Ground-state bootstrap of a loop of three Josephson junctions

Superconducting islands 1 and 2 and the ground, 0, are joined by the junctions 1–0, 1–2 (area 0.75, two pairs at a time) and 2–0. A junction of the default area, 1, has capacitance C and Josephson energy 4, in units of e²/2C. H = 4nᵀc⁻¹n + V, where c is the capacitance matrix in units of C, nⱼ = −i ∂/∂φⱼ counts Cooper pairs, with no cut-off, and
  V = −4 cos φ₁ − 4 cos φ₂ − 3 cos(2φ₁ − 2φ₂).
Bound the ground energy E₀ on both sides.

Bounds, including derived ones, are rounded outwards (lower ones down, upper ones up). Gaps and growth factors come from the printed numbers.

Here c = [1.75, −0.75; −0.75, 1.75], so the charging energy is 2.8n₁² + 2.4n₁n₂ + 2.8n₂². The ground state is invariant under (φ₁, φ₂) → (−φ₁, −φ₂) and (φ₁, φ₂) → (φ₂, φ₁). For an angle θ, write i[H, θ] = 2κm with [θ, m] = i, and V′ = i[m, V]. The stationarity of m sin tθ is the recursion 2κt⟨m cos tθ m⟩ = ⟨V′ sin tθ⟩ − ½κt³⟨cos tθ⟩. For instance, at t = 1:
  θ = 2φ₁ − 2φ₂: κ = 12.8, m = 0.25n₁ − 0.25n₂, V′ = sin φ₁ − sin φ₂ + 3 sin(2φ₁ − 2φ₂)
    ⟨m cos θ m⟩ = (15 + 5⟨cos(2φ₁ − φ₂)⟩ + 5⟨cos(φ₁ − 2φ₂)⟩ − 64⟨cos(2φ₁ − 2φ₂)⟩ − 5⟨cos(3φ₁ − 2φ₂)⟩ − 5⟨cos(2φ₁ − 3φ₂)⟩ − 15⟨cos(4φ₁ − 4φ₂)⟩)/256
  θ = φ₁: κ = 2.8, m = (7n₁ + 3n₂)/7, V′ = (28 sin φ₁ + 12 sin φ₂ + 24 sin(2φ₁ − 2φ₂))/7
    ⟨m cos θ m⟩ = (70 − 49⟨cos φ₁⟩ − 70⟨cos 2φ₁⟩ − 30⟨cos(φ₁ + φ₂)⟩ + 30⟨cos(φ₁ − φ₂)⟩ + 60⟨cos(φ₁ − 2φ₂)⟩ − 60⟨cos(3φ₁ − 2φ₂)⟩)/196

For a real periodic F, H is the local energy ε = (H exp F)/exp F plus a positive form in the operators ∂ⱼ − ∂ⱼF. Take
  F = 0.6 cos φ₁ + 0.6 cos φ₂ + 0.2 cos(2φ₁ − 2φ₂)
  ∂₁F = −0.6 sin φ₁ − 0.4 sin(2φ₁ − 2φ₂)
  ∂₂F = −0.6 sin φ₂ + 0.4 sin(2φ₁ − 2φ₂)
  ε = −1.264 − 2.32 cos φ₁ − 2.32 cos φ₂ + 0.504 cos 2φ₁ + 0.432 cos(φ₁ + φ₂) − 0.432 cos(φ₁ − φ₂) + 0.504 cos 2φ₂ − 0.384 cos(2φ₁ − φ₂) − 0.384 cos(φ₁ − 2φ₂) − 0.44 cos(2φ₁ − 2φ₂) + 0.384 cos(3φ₁ − 2φ₂) + 0.384 cos(2φ₁ − 3φ₂) + 0.256 cos(4φ₁ − 4φ₂)
A sum of squares proves ε ≥ −5.6, so E₀ ≥ −5.6. With more harmonics,
  F = 0.82 cos φ₁ + 0.82 cos φ₂ − 0.05 cos 2φ₁ + 0.48 cos(φ₁ − φ₂) − 0.05 cos 2φ₂ + 0.09 cos(2φ₁ − 2φ₂)
  ε = −2.3312 − 2.10416 cos φ₁ − 2.10416 cos φ₂ + 0.41016 cos 2φ₁ + 0.96048 cos(φ₁ + φ₂) + 0.45264 cos(φ₁ − φ₂) + 0.41016 cos 2φ₂ − 0.2296 cos 3φ₁ − 0.0984 cos(2φ₁ + φ₂) + 0.492 cos(2φ₁ − φ₂) − 0.0984 cos(φ₁ + 2φ₂) + 0.492 cos(φ₁ − 2φ₂) − 0.2296 cos 3φ₂ + 0.014 cos 4φ₁ − 0.0768 cos(3φ₁ − φ₂) + 0.012 cos(2φ₁ + 2φ₂) − 1.49136 cos(2φ₁ − 2φ₂) − 0.0768 cos(φ₁ − 3φ₂) + 0.014 cos 4φ₂ + 0.23616 cos(3φ₁ − 2φ₂) + 0.23616 cos(2φ₁ − 3φ₂) − 0.0288 cos(4φ₁ − 2φ₂) + 0.27648 cos(3φ₁ − 3φ₂) − 0.0288 cos(2φ₁ − 4φ₂) + 0.05184 cos(4φ₁ − 4φ₂)
Now ε ≥ −4.87, so E₀ ≥ −4.87.

At level L, an operator O combines products of up to L of V's exponentials, and of up to L − 1 with one nⱼ. Every state has ⟨O†O⟩ ≥ 0, and the ground state is stationary and has ⟨O†[H, O]⟩ ≥ 0 too. The least and greatest ⟨H⟩ that they allow bound E₀, by exactly checked semidefinite duals. The gap is from the lower bound to the best trial energy, relative to the energy gained from V, −E₀ ≈ 4.50.

L | operators | lower, from ⟨O†O⟩ alone | lower | upper | gap | seconds
1 | 9 | −5.61 | −5.20 | none | 0.16 | 0.1
2 | 39 | −4.523 | −4.5111 | −0.31 | 0.0022 | 0.3
3 | 103 | −4.5040 | −4.501160 | −3.42 | 1.4×10⁻⁵ | 3

Trial states give E₀ ≤ −3.93 (a product state) and E₀ ≤ −4.501096 (all |nⱼ| ≤ 15). With constraints left out at level 2:

restriction | lower | distance from the best trial energy grows by
no exponential multiplies an nⱼ | −4.567 | ×6.6
only multiples of one term's angle | −4.554 | ×5.3
⟨O†[H, O]⟩ ≥ 0 only at level 1, stationarity kept | −4.522 | ×2.1
no new operator uses 2φ₁ − 2φ₂ | −4.546 | ×4.5
no new operator uses φ₁ or φ₂ | −4.88 | ×38

The constraints bound other means too. The last two columns are uncertified.

mean of | certified at level 2, with ⟨H⟩ ≤ the trial energy | an optimum of ⟨O†O⟩ ≥ 0 at level 1 | product state
cos φ₁ | [0.743, 0.758] | 0.75 | 0.74
cos(2φ₁ − 2φ₂) | [0.3488, 0.3589] | 0.47 | 0.11
n₁² | [0.561, 0.592] | 0.40 | 0.40
n₁n₂ | [−0.289, −0.264] | −0.17 | 0 within 10⁻⁴

O = −sin φ₁ − sin φ₂ has zero mean, ⟨O[H, O]⟩ ≤ 5.175 and ⟨O²⟩ ≥ 0.951, so E₁ − E₀ ≤ 5.442 (diagonalization gives 4.824). Second-order perturbation theory gives −6.07, which is provably too low. The harmonic approximation min V + ½Σω, with min V ≈ −11 and ω ≈ 5.66, 9.47, gives −3.435, which is provably too high.